A particle in a convex hexagon

The vertices are A(0, 0), B(1, 0), C(6, 1), D(6, 4), E(4, 4) and F(0, 3). Bound the lowest eigenvalue λ of the continuum −∇² with hard walls.

Bounds are rounded outwards (lower ones down, upper ones up), and mean energies are rounded up. Gaps and errors come from the printed bounds.

Each side has a linear function d that vanishes on it, and a point's distance from it is d/|∇d|.

side | function | length | value at (3, 2) | length/distance
AB | d₁ = y | 1 | 2 | 1/2
BC | d₂ = 5y + 1 − x | √26 | 8 | 13/4
CD | d₃ = 6 − x | 3 | 3 | 1
DE | d₄ = 4 − y | 2 | 2 | 1
EF | d₅ = x + 12 − 4y | √17 | 7 | 17/7
FA | d₆ = x | 3 | 3 | 1

The area is S = 19.5, the perimeter P = 18.222, and the last column adds up to Q = 9.1786. As d₂ + d₄ + d₅ = 17, the inradius is R ≤ 17/(√26 + 1 + √17) ≤ 1.664. With j = 2.4048255… the first zero of J₀, the classical inequalities for convex regions give:

name | inequality | bound
Hersch | λ ≥ (π/2R)² | 0.8911
Makai | λ ≥ (πP/4S)² | 0.5386
Faber–Krahn | λ ≥ πj²/S | 0.9317
Pólya–Szegő | λ ≤ j²Q/2S | 1.362
Pólya | λ ≤ (πP/2S)² | 2.155

Next, |∇ψ|² = (∂yψ)² + (∂xψ)². The longest chords in these directions are (17/5)×(0, 1) (between E and (4, 3/5)) and 6×(1, 0) (between F and (6, 3)). On a chord t×v, the squared derivative along v costs at least π²/t², so λ ≥ π²(25/289 + 1/36) ≥ 1.127.

Barta's bound is the infimum of −∇²φ/φ for a positive φ. With φ = d₁^0.2 d₂^0.8 d₃^0.8 d₄^0.2 d₅^0.8 d₆^0.8 that ratio is

0.16/d₁² + 4.16/d₂² + 0.16/d₃² + 0.16/d₄² + 2.72/d₅² + 0.16/d₆² − 1.6/(d₁d₂) + 0.08/(d₁d₄) + 1.28/(d₁d₅) − 1.28/(d₂d₃) + 1.6/(d₂d₄) + 26.88/(d₂d₅) + 1.28/(d₂d₆) + 1.28/(d₃d₅) + 1.28/(d₃d₆) − 1.28/(d₄d₅) − 1.28/(d₅d₆).

Exact Bernstein coefficients on 14 triangles show it to be at least 0.874. At (3.1, 2.1), where d = (2.1, 8.4, 2.9, 1.9, 6.7, 3.1), it is 0.8767. This bound is below Faber–Krahn's.

Crouzeix–Raviart elements prove λ₂ ≥ 2.00, so Temple's bound is mean − variance/(2.00 − mean). The trial states are d₁d₂d₃d₄d₅d₆ times a polynomial. The mean energy and variance below belong to the polynomial that is best for Temple, and Rayleigh's upper bound has its own.

degree | terms | mean | variance | Temple | Rayleigh | gap/Rayleigh | time
0 | 1 | 1.272 | 1.08 | no bound | 1.272 | – | 7 ms
1 | 3 | 1.275 | 1.08 | no bound | 1.272 | – | 9 ms
2 | 6 | 1.253 | 0.797 | 0.186 | 1.220 | 85% | 10 ms
4 | 15 | 1.253 | 0.544 | 0.524 | 1.207 | 57% | 20 ms
6 | 28 | 1.255 | 0.406 | 0.710 | 1.204 | 41% | 30 ms
8 | 45 | 1.258 | 0.326 | 0.818 | 1.2019 | 32% | 50 ms

Lehmann–Goerisch with 716 quintic finite-element functions gives 1.200293 ≤ λ ≤ 1.200294. Measured from the latter, Temple's error at degree 8 is about 240 times Rayleigh's. At B, with 168.7°, ψ grows as r^1.07, but these polynomials as r².